A spin glass with unequal bonds on the square lattice, repeating every 36 sites

The infinite square lattice consists of the integer points (x, y), with metric R² = x² + y². Spins σ = ±1 have H = −Σ J σσ′, with bonds on the pairs at R² = 1. The couplings have periods (6,0) and (0,6). Counting x from 0 along each row, the rows y = 0 to 5 of a cell are abcdef, ghijkl, mnopqr, stuvwx, yzABCD, FGKLMN. Two letters name a bond, which may cross into the next cell. Unless listed, J = 1.

Sample 1: J = −1 on dj, ef, ij, op, ou, pq, qr, zG, GK; J = −2 on kq, no, uA, AK, CD; J = 2 on bc, bh, fl, mn, rx, zA, KL; J = −3 on vB, yF; J = 3 on af, aF, de, dL, eM, jk, jp, yD, BC.
Sample 2: J = −1 on dL, ou, qr, CM; J = −2 on bc, no, qw, KL; J = 2 on af, bh, fl, fN, lr, st, uA, zA, LM; J = −3 on dj, kl, rx, yF; J = 3 on ab, bG, hi, jp, pv, sx, AB, AK, CD, FN.
Sample 3: J = −1 on bc, cd, dj, ef, eM, ms, st, yz, GK, MN; J = −2 on fN, gl, hi, hn, no, DN; J = 2 on ab, ek, kq, qr, tz, uv, AK, KL; J = −3 on ag, de, zA; J = 3 on ij, jk, vB, wC, xD, BL.
Sample 4: J = −1 on bh, dL, st, AK, BC, CD, GK; J = −2 on bc; J = 2 on ag, aF, bG, gh, hi, jp, mr, ou, qr, MN; J = −3 on dj, ij, sx; J = 3 on ef, ek, fl, gl, gm, hn, lr, op, tu, uv, uA, vw, wx, xD, yz, CM, KL, LM.

Bound each sample's ground-state energy per cell, E₀, over all configurations of the infinite lattice.

Per cell, E = −S + 2W, where S is the sum of the strengths |J|, and W is that sum over the broken (positive) terms. A loop with a negative product of J is frustrated: it must break a bond. If such loops are weighted so that those through each term add to at most its strength, their total weight is at most W. Those tried here repeat no letter, and loops must close in the infinite lattice.

Sample 1 has S = 106. Its shortest candidates have 4 terms (ABLK, CDNM, bcKG, dekj, efNM, eflk, hion, pqwv, qrxw, tuAz, vwCB, wxDC, yDNF, zAKG), and the best weights give W ≥ 9. Breaking ek, fN, hi, qw, tu, wC, AB, DN, GK in every cell would pay for these, but gives afeMNF no break. Allowing up to 6, 8 terms (46, 174 candidates) gives 21/2, 11.
The certificate puts weight 1 on bcKG, dekj, efNM, qrxw, tuAz, vwCB, yDNF, hijpon, uvBLKA, ABCMLK, abcionmg. So E₀ ≥ −106 + 2·11 = −84.
Setting σ = −1 only on o, q, w, B, C, F, G, K, L, M, N, and reversing all spins with each step of (0,6), breaks dj, ef, ij, io, uA, vw, wx, AB, DN, GK, so W = 11 and E₀ = −84. The shortest loops proved 82% of W.

Sample 2 has S = 113. Its shortest candidates have 4 terms (ABLK, BCML, CDNM, bcKG, bcih, cdji, deML, dekj, eflk, hion, mrxs, opvu, pqwv, qrxw, yDNF, yzGF), and the best weights give W ≥ 12. Breaking ci, cK, de, ek, hn, mr, op, pq, qr, yz, BL, DN in every cell would pay for these, but gives bcdLKG no break. Allowing up to 6, 8 terms (52, 170 candidates) gives 13, 14.
The certificate puts weight 1 on bcih, eflk, hion, mrxs, opvu, pqwv, qrxw, yDNF, ABLK, abGzyF, cdeMLK, djklfNML, glrxstnm, stuAKGFy. So E₀ ≥ −113 + 2·14 = −85.
Setting σ = −1 only on c, d, l, o, r, F, G, L, M, N, and reversing all spins with each step of (0,6), breaks ci, de, fl, gl, io, mr, op, qw, zG, BL, DN, GK, so W = 14 and E₀ = −85. The shortest loops proved 86% of W.

Sample 3 has S = 104. Its shortest candidates have 4 terms (abhg, afNF, cdLK, eflk, ghnm, glrm, hion, mrxs, nout, tuAz, yDNF, yzGF), and the best weights give W ≥ 8. Breaking cd, ef, gh, io, mr, tu, yz, FN in every cell would pay for these, but gives cijdLK no break. Allowing up to 6, 8 terms (44, 160 candidates) gives 19/2, 10.
The certificate puts weight 1 on abhg, afNF, eflk, glrm, hion, tuAz, yzGF, bcdLKG, hijpon, cijdeMLK. So E₀ ≥ −104 + 2·10 = −84.
Setting σ = +1 only on d, f, g, m, n, t, z, F, G, N, and reversing all spins with each step of (0,6), breaks af, bc, cK, fl, gh, hi, mr, tu, yF, so W = 10 and E₀ = −84. The shortest loops proved 80% of W.

Sample 4 has S = 125. Its shortest candidates have 4 terms (ABLK, BCML, CDNM, abhg, cdLK, deML, dekj, ijpo, mnts, mrxs, stzy, sxDy, vwCB, wxDC), and the best weights give W ≥ 9. Breaking ab, cd, de, io, ms, sy, AB, BC, CD in every cell would pay for these, but gives aghbGF no break. Allowing up to 6, 8 terms (42, 172 candidates) gives 11, 12.
The certificate puts weight 1 on abhg, cdLK, dekj, ijpo, mrxs, stzy, hijpon, yDCMNF, zABLKG, aghicbGF, uvwCMLKA, vwxDNMCB. So E₀ ≥ −125 + 2·12 = −101.
Setting σ = +1 only on b, j, s, G breaks ab, dL, jk, jp, ms, sy, zG, AK, BC, CD, FG, so W = 12 and E₀ = −101. The shortest loops proved 75% of W.

All this took 0.5 s, with the cell's loops already listed.